Quantum bond vibrations in an acyclic C₁₁H₁₃ skeleton

In a Su–Schrieffer–Heeger model without Coulomb terms, 11 π electrons in all, each of spin ½, move on 11 carbon atoms, bonded along 1–2–3–4–5–6–7–8, 5–9–10, 9–11. The one-electron matrix h has −t on each of the 10 bonds, and each t is the coordinate of its own untruncated oscillator, with the potential (t − 1)²/κ and the quantum ω. In units of an unstrained bond's hopping, κ = 0.8 and ω = 0.1. Enclose the ground energy E, counted from the free oscillators' zero-point energy.

Bounds are rounded outwards (lower ones down, upper ones up), and both terms of a bond's energy are rounded so as to lower it. The tables' gaps come from the printed numbers.

At t = 1, det(x + h) = x(x² − 2)(x⁸ − 8x⁶ + 18x⁴ − 11x² + 1). The occupied Hückel levels are −2.143, −1.583, −1.414, −0.890, −0.331, 0, the last singly, which before rounding give −12.723. A Lewis structure that doubles 1–2, 3–4, 5–6, 7–8, 9–11, at t = 1.8, gives E ≤ −5·2.8 = −14.

At any geometry the electrons' energy is at least −tr|X|, with X = h − μ, and tr|X| ≤ tr(A + XA⁻¹X)/2 for every matrix A > 0. That is quadratic in the t's, so H lies above a set of softened harmonic oscillators. For μ = 0 and a diagonal A, each atom adds −A/2. A bond gains −ct², with c the mean of 1/A on its two atoms, and its ground energy is −c/(1 − κc) + (ω/2)(√(1 − κc) − 1).
A = 2.2, as in McClelland's bound, gives E ≥ −11·1.1 − 10(0.7143 + 0.0102) = −19.345. Better, take A = 1.7 on the four atoms with one bond, 2.2 on the five atoms with two bonds and 2.7 on the two atoms with three bonds:
two bonds of type 1–2: c = 195/374, 1 − κc = 109/187, energy −0.8945 − 0.0119
two bonds of type 1–3: c = 220/459, 1 − κc = 283/459, energy −0.7774 − 0.0108
three bonds of type 2–2: c = 5/11, 1 − κc = 7/11, energy −0.7143 − 0.0102
two bonds of type 2–3: c = 245/594, 1 − κc = 199/297, energy −0.6156 − 0.0091
one bond of type 3–3: c = 10/27, 1 − κc = 19/27, energy −0.5264 − 0.0081
So E ≥ −(4·1.7 + 5·2.2 + 2·2.7)/2 − 2·0.9064 − 2·0.7882 − 3·0.7245 − 2·0.6247 − 1·0.5345 = −18.9466.

From above, relaxing the bonds to t = 1 + κp, with p the bond order, moves the levels to −3.10, −2.42, −2.18, −1.50, −0.74, 0, at an elastic cost of 3.621. From the unrounded levels, that determinant gives E ≤ −16.257, and mixing in states with one phonon and one electron–hole pair gives E ≤ −16.289 (20 ms). The tables give upper minus lower bound relative to the upper bound's gain over Hückel, here 3.566. The choice A = |X|, with μ at the Fermi level, makes the inequality exact at one geometry, but here μ lies on the half-filled level, so |X| is singular. The first two rows are worked above, and the last bound is a separate certificate with a full matrix A.
A | E ≥ | gap
a number | −19.345 | 86%
by number of bonds | −18.9466 | 75%
optimized (70 ms) | −16.682 | 11%

The optimized A leaves frequencies of 0.08, 0.55, 0.58, 0.62, 0.67, 0.71, 0.77, 0.80, 0.81, 0.83 times ω. Against the determinant it loses 0.425, 58% of that in the potential's minimum and 42% in zero-point energy, while the phonon admixture gains 0.032. Uncertified:
bonds | relaxed t | mean t in the lower bound
1–2 | 1.74 | 1.73
2–3 | 1.30 | 1.31
3–4 | 1.69 | 1.67
4–5 | 1.31 | 1.32
5–6 | 1.65 | 1.63
5–9 | 1.24 | 1.24
6–7 | 1.32 | 1.33
7–8 | 1.73 | 1.72
9–10, 9–11 | 1.54 | 1.53

one change | range of relaxed t | E ≥, optimized A | E ≤ | gap
ω = 0.03 | as above | −16.555 | −16.267 | 8.1%
ω = 0.3 | as above | −17.028 | −16.347 | 19%
ω = 0.5 | as above | −17.352 | −16.397 | 26%
ω = 1 | as above | −18.097 | −16.498 | 42%
κ = 0.1 | 1.04 to 1.09 | −13.239 | −13.161 | 18%
κ = 0.2 | 1.07 to 1.18 | −13.729 | −13.601 | 15%
κ = 0.3 | 1.10 to 1.27 | −14.217 | −14.043 | 13%
κ = 1.2 | 1.33 to 2.13 | −18.692 | −18.127 | 10%
κ = 1.5 | 1.38 to 2.43 | −20.219 | −19.525 | 10%